31 particles with the Gaussian core exp(−2r²) in a periodic 2D cell

31 identical classical particles lie in a periodic cell of area 31, which is a 1 : 3 rectangle. They and their images interact by v(r) = exp(−2r²). Enclose e₀, the least value of the energy per particle e.

Bounds, including those on the frustration, are rounded outwards (lower ones down, upper ones up). Gaps come from the printed bounds.

The edges are 3.215, 9.644, and the wave exp(2πik·x) with indices (n₁ n₂) has k² = q/93, where q = 9n₁² + n₂². Take Ewald's split v = s + w with w = v and s = 0, as this Gaussian is wide, and let a hat denote the Fourier transform. Then e = b + ½ Σ s(r) + ½ Σ m ŵ(k). The first sum is over a particle's partners and images, averaged over particles, and the second over k ≠ 0, with m = |Σ exp(2πik·x)|²/961. The constant is b = [ŵ(0) − w(0)]/2 = 0.285398. Both sums are nonnegative, so e₀ ≥ 0.2853.

A Bravais lattice fits if its reciprocal basis has integer indices with determinant ±31. The best found are:
basis | q | first three r (partners) | ½ Σ m ŵ | e, at most
(3 2) (2 −9) | 85, 117 | 0.956 (2), 1.122 (2), 1.182 (2) | 0.02202 | 0.30742
(1 9) (3 −4) | 90, 97 | 0.984 (2), 1.021 (2), 1.348 (2) | 0.022613 | 0.30802
(2 −7) (3 5) | 85, 106 | 0.956 (2), 1.068 (2), 1.283 (2) | 0.023415 | 0.30882
(3 −1) (1 10) | 82, 109 | 0.939 (2), 1.083 (2), 1.299 (2) | 0.025474 | 0.31088
The best of 304 numerical descents is lower by 0.00324. A particle's nearest partners average 0.065 at 0.91, 0.13 at 0.93, 0.13 at 0.98, 0.26 at 0.99, 0.26 at 1.01 and 0.13 at 1.02, and its verified energy gives e₀ ≤ 0.30418.

Following Delsarte and Yudin, move a function g(x) = Σ g_k cos(2πk·x)/31 from the first sum to the second. Both stay nonnegative if g lies below s summed over images and g_k ≥ −ŵ(k), and the bound rises by [g₀ − g(0)]/2. Linear programs find g, and Taylor bounds on boxes prove the inequality. Gaps are relative to the 0.0188 between b and the upper bound. Unused waves have g_k = 0, so their ½ Σ m ŵ is dropped, which is listed for the best trial on the same scale. The relaxed (dual) optimum can give an unused wave an impossible m ≤ −0.002, and the first with k² < 5.5 is named.
q up to | waves | lower bound | gap | dropped | violated | seconds
25 | 28 | no gain | – | 98% | m(2 3) = −0.0051 | 0.04
61 | 66 | no gain | – | 93% | m(4 0) = −0.012 | 0.05
100 | 110 | 0.2878 | 87% | 54% | m(3 7) = −0.068 | 0.4
208 | 220 | 0.30146 | 14% | under 0.1% | m(0 15) = −0.072 | 0.96
306 | 320 | 0.30158 | 14% | under 0.1% | m(4 13) = −0.072 | 0.9
468 | 496 | 0.30160 | 14% | under 0.1% | m(2 21) = −0.023 | 3.3
So 0.30160 ≤ e₀ ≤ 0.30418.

Some waves of the best certificate, with m averaged over those related by symmetry (uncertified; 0 means zero within the solvers' tolerance):
indices | number | q | k | ŵ | ŵ + g_k | m, relaxed | m, trial
(0 1) | 2 | 1 | 0.104 | 1.49 | 1.36 | 0 | 3×10⁻⁶
(0 2) | 2 | 4 | 0.207 | 1.27 | 1.15 | 0 | 5×10⁻⁹
(0 3) | 2 | 9 | 0.311 | 0.974 | 0.863 | 0 | 1×10⁻⁶
(2 3) | 4 | 45 | 0.696 | 0.144 | 0.0983 | 0 | 0.0018
(0 9) | 2 | 81 | 0.933 | 0.0214 | 0.00566 | 0 | 0.0048
(3 0) | 2 | 81 | 0.933 | 0.0214 | 0.00490 | 0 | 0.0001
(3 1) | 4 | 82 | 0.939 | 0.0203 | 0.00440 | 0 | 0.0002
(2 7) | 4 | 85 | 0.956 | 0.0173 | 0.00347 | 0 | 0.035
(3 2) | 4 | 85 | 0.956 | 0.0173 | 0.00314 | 0 | 0.00050
(1 9) | 4 | 90 | 0.984 | 0.0132 | 0.00211 | 0 | 0.027
(3 3) | 4 | 90 | 0.984 | 0.0132 | 0.0017 | 0 | 0.0028
(3 4) | 4 | 97 | 1.021 | 0.00914 | 0.00053 | 0 | 0.019
(0 10) | 2 | 100 | 1.037 | 0.00779 | 0 | 0.60 | 0.54
(2 8) | 4 | 100 | 1.037 | 0.00779 | 0.00015 | 0 | 0.030
(3 5) | 4 | 106 | 1.068 | 0.00567 | 0 | 0.82 | 0.78
(1 10) | 4 | 109 | 1.083 | 0.00483 | 0 | 0.0055 | 0.017
(2 9) | 4 | 117 | 1.122 | 0.00316 | 0 | 0.010 | 0.0080
(3 6) | 4 | 117 | 1.122 | 0.00316 | 0 | 0.18 | 0.049
(0 11) | 2 | 121 | 1.141 | 0.00256 | 0 | 0.40 | 0.18
(1 11) | 4 | 130 | 1.182 | 0.00159 | 0.00062 | 0 | 0.019
(3 7) | 4 | 130 | 1.182 | 0.00159 | 0.00029 | 0 | 0.010
Over all waves, and from unrounded values, the trial's ½ Σ (ŵ + g_k) m is 77% of the gap, with 14% from (2 3), and its pairs' s − g is the rest.

The infinite triangular crystal has e = 0.301194. This cell provably frustrates it, by between 0.00040 and 0.0030 per particle.